An electron in a layer with image forces, an electric field and a magnetic field: Temple and Lehmann bounds

In effective atomic units, H = −½ d²/dz² + 0.25/z + 5z + 0.125z² acts in the 1D continuum region 0 < z < 2, with ψ = 0 on both walls. The 1/z term is the repulsion from an image charge. The electric force is 5, towards the left wall. A magnetic field B = 0.5 lies in the plane of the walls, and the momentum along them centres its parabola at z = 0. Enclose E, the lowest level.

Bounds, including intermediate ones, are rounded outwards (lower ones down, upper ones up). Gaps and percentages come from the printed numbers.

If E < ρ ≤ E₂, the second level, then (H − E)(H − ρ) ≥ 0. That gives Temple's E ≥ ⟨H⟩ − variance/(ρ − ⟨H⟩) whenever ⟨H⟩ < ρ. Since 0.25/z + 5z + 0.125z² ≥ 2.24, and the second level without it is at least 4.934, E₂ ≥ 7.174. For a higher floor, a polynomial with one node whose local energy Hψ/ψ is proved to exceed 10.65 shows that E₂ does too. Rounding down, take ρ = 10.6.

Put z = 2x and write ψ = f(x). On 0 < x < 1,
  Hf = [−x f″ + (1 + 80x² + 4x³)f]/(8x).
The measure is dx, and f needs f(0) = 0 and f(1) = 0. The first three basis functions are
  f₁ = x − x²,  Hf₁ = 3/8 − (1/8)x + 10x² − (19/2)x³ − ½x⁴
  f₂ = x² − x³,  Hf₂ = −1/4 + (7/8)x − (1/8)x² + 10x³ − (19/2)x⁴ − ½x⁵
  f₃ = x³ − x⁴,  Hf₃ = −(3/4)x + (13/8)x² − (1/8)x³ + 10x⁴ − (19/2)x⁵ − ½x⁶
i, j | ⟨fᵢ, fⱼ⟩ | ⟨fᵢ, Hfⱼ⟩ | ⟨Hfᵢ, Hfⱼ⟩
1, 1 | 1/30 | 751/3360 | 32789/20160
1, 2 | 1/60 | 69/560 | 11731/11520
2, 2 | 1/105 | 809/10080 | 5473/7040
1, 3 | 1/105 | 767/10080 | 12949/18480
2, 3 | 1/168 | 23/420 | 523981/887040
3, 3 | 1/252 | 85/2112 | 283685/576576

Alone, f₁ has ⟨H⟩ = 751/112 ≈ 6.705 and variance 3.831. Subtracting 3.831/3.895 ≈ 0.984 gives E ≥ 5.721.
The 2×2 secular equation 1344ε² − 23600ε + 93371 = 0 has roots 6.0209 and 11.539 (rounded up), so E ≤ 6.0209. Lehmann's vector, which maximizes the Temple bound, is near
  f = 2f₁ − f₂ = 2x − 3x² + x³,
  Hf = 1 − (9/8)x + (161/8)x² − 29x³ + (17/2)x⁴ + ½x⁵,
with ⟨H⟩ = 4853/768 ≈ 6.319 and variance 2.200. Subtracting 2.200/4.281 ≈ 0.514 gives E ≥ 5.805.
The 3×3 secular equation ε³ − 36.04735ε² + 389.7746ε − 1258.114 ≈ 0 has roots 6.0181, 10.968 and 19.063 (rounded up), so E ≤ 6.0181. Lehmann's vector is near
  f = f₁ + 2f₂ − 2f₃ = x + x² − 4x³ + 2x⁴,
  Hf = −1/8 + (25/8)x + (13/2)x² + (43/4)x³ − (79/2)x⁴ + 18x⁵ + x⁶,
with ⟨H⟩ = 50553/7568 ≈ 6.6798 and variance 2.9808. Subtracting 2.9808/3.9202 ≈ 0.7604 gives E ≥ 5.919.

More polynomials close the gap, which is given relative to Δ = E₂ − E ≈ 4.69:
functions | Ritz upper | Temple with Ritz's vector | Lehmann lower | gap/Δ | seconds
1 | 6.71 | 5.72 | 5.72 | 0.21 | 0.001
2 | 6.03 | 5.52 | 5.80 | 0.049 | 0.002
3 | 6.019 | 5.481 | 5.928 | 0.019 | 0.003
4 | 5.9741 | 5.8783 | 5.9643 | 0.0021 | 0.004
6 | 5.96718 | 5.96321 | 5.96618 | 2.1e-4 | 0.007
8 | 5.9670852 | 5.9670816 | 5.9670840 | 2.6e-7 | 0.01
11 | 5.96708516668 | 5.96708516575 | 5.96708516642 | 5.5e-11 | 0.02

The lower bound that each floor gives, with three functions:
floor | ρ | Lehmann
potential's minimum | 7.174 | 4.6984
local energy | 10.65 | 5.9360
At ρ = 10.6, raising the lower bound from 5.928 to 5.96708516642 closes 43% of the 3-function gap.

The lowest level of H + gz is concave in g, with slope ⟨z⟩. Local-energy bounds put it above 6.03987 at g = 0.1, above 5.89389 at g = −0.1 and below 5.96709 at g = 0. The two chords give 0.7278 ≤ ⟨z⟩ ≤ 0.7320.